Ground state of 17 particles with the inverse-cube repulsion 1/r³ on a sphere under gravity

17 identical classical particles lie on the sphere ρ² + z² = 1, each with the energy U = 10(1 + z) (ρ is the distance from the z axis). Each of the 136 pairs adds v = 1/r³, with r the straight-line distance. Enclose the lowest energy E₀ over all configurations.

Bounds are rounded outwards (lower ones down, upper ones up). Gaps come from the printed bounds, and shares of the gap are rounded so that they add up.

The tangent in r² at r = 1.46 gives v ≥ 0.8033 − 0.22612r² (rounded outwards). All points lie in a ball of squared radius 1, so Σ_pairs r² ≤ 289, while U ≥ 0, and E₀ ≥ 43.

The best of 600 numerical descents (point group Cs), with its particles grouped by place on the meridian, and with distances and energies from the unrounded positions:
particles | ρ | z | azimuths φ (°) | nearest r | ΣU | Σv within
4 | 0.86 to 0.94 | 0.33 to 0.51 | 41 117 221 324 | 0.85 to 0.88 | 58.000 | 2.521
2 | 0.998 | 0.065 | 172 269 | 0.776 | 21.294 | 0.300
5 | 0.91 to 0.98 | −0.41 to −0.2 | 0 81 127 221 314 | 0.73 to 0.75 | 34.948 | 6.657
3 | 0.74 to 0.81 | −0.67 to −0.58 | 41 172 270 | 0.68 to 0.72 | 10.801 | 1.403
2 | 0.515 | −0.857 | 96 346 | 0.697 | 2.860 | 1.654
1 | 0.248 | −0.969 | 221 | 0.681 | 0.312 | 0
Pairs between rows add 94.601. The total, verified and rounded up, gives E₀ ≤ 235.36.

Let K(x, x′) = Σ_m K_m(s, s′) cos m(φ − φ′), s being the place on the meridian. If each K_m is a positive semidefinite form in a few functions of s, then Σ_ij K, with i = j included, is a sum of squares. Subtracting it and sharing the one-body terms among the pairs gives E₀ ≥ 136 min [v − 2K(x, x′) + W(x) + W(x′)] with W = [U − K(x, x)]/16. With functions adapted to the trial configuration above, a semidefinite program picks K at sampled positions, and the minimum is then bounded rigorously on small cells that cover all positions. Its dual, the relaxed optimum, is a pair distribution that no configuration need have. The table gives its (uncertified) particle count and mean z in zones cut midway between the rows above, omitting zones with under 0.01 and merging neighbours whose means nearly coincide. Gaps are relative to 17a|v′(a)| = 122, with a = 0.748 the median nearest distance.
functions for m = 0, 1, … | relaxed optimum | lower bound | gap | seconds
4 2 1 | 1.78 at 0.48, 1.11 at 0.08, 2.16 at −0.33, 8.77 at −0.62, 2.76 at −0.84, 0.42 at −0.95 | 182.5 | 43% | 4.0
6 3 2 2 | 1.71 at 0.49, 3.03 at ≈0, 3.47 at −0.17, 8.73 at −0.76, 0.06 at −0.98 | 208.5 | 22% | 4.4
8 5 4 3 2 2 1 | 3.08 at 0.47, 2.86 at 0.05, 3.61 at −0.26, 5.11 at −0.65, 0.87 at −0.87, 1.47 at −0.96 | 229.57 | 4.7% | 5.0
10 8 7 6 5 4 3 2 1 | 4.06 at 0.42, 2.01 at 0.1, 5.19 at −0.33, 2.22 at −0.63, 2.79 at −0.85, 0.73 at −0.97 | 234.19 | 0.96% | 5.9
13 11 10 9 8 7 6 5 4 4 3 2 | 4.44 at 0.41, 1.64 at 0.04, 5.42 at −0.33, 2.67 at −0.67, 2.06 at −0.87, 0.77 at −0.96 | 234.33 | 0.84% | 8.4

Of the best kernel's gap of 1.03 (with shares from unrounded values), 23% is the trial's Σ_ij K, led by m = 1 (6%), m = 2 (6%) and m = 3 (4%). Passing from sampled positions to whole cells loses 21%, and the rest is pairs above the minimum.

The number n of particles with z > cos(7π/16) ≈ 0.195 is 4 in the trial and 4.44 in the best kernel's relaxed optimum. Once n is fixed, pairs with two, one or no particles there can have separate minima. For n = 4 a new kernel gives 6 × 1.72437 + 52 × 1.72392 + 78 × 1.72305 ≥ 234.38. One more kernel is made for n = 0 to 3 together and one for n = 5 to 17 together (23 s in all), and each n takes the best bound from any kernel, the earlier ones included:
n | E, at least
0 to 1 | 234.40
2 | 234.39
3 to 4 | 234.38
5 | 234.40
6 | 234.41
7 | 234.43
8 | 234.45
9 | 234.47
10 | 234.49
11 | 234.51
12 | 234.52
13 | 234.54
14 | 234.56
15 | 234.58
16 | 234.59
17 | 234.61
No value of n is ruled out. In all, 234.38 ≤ E₀ ≤ 235.36, a gap of 0.80% against the tangent's 158%.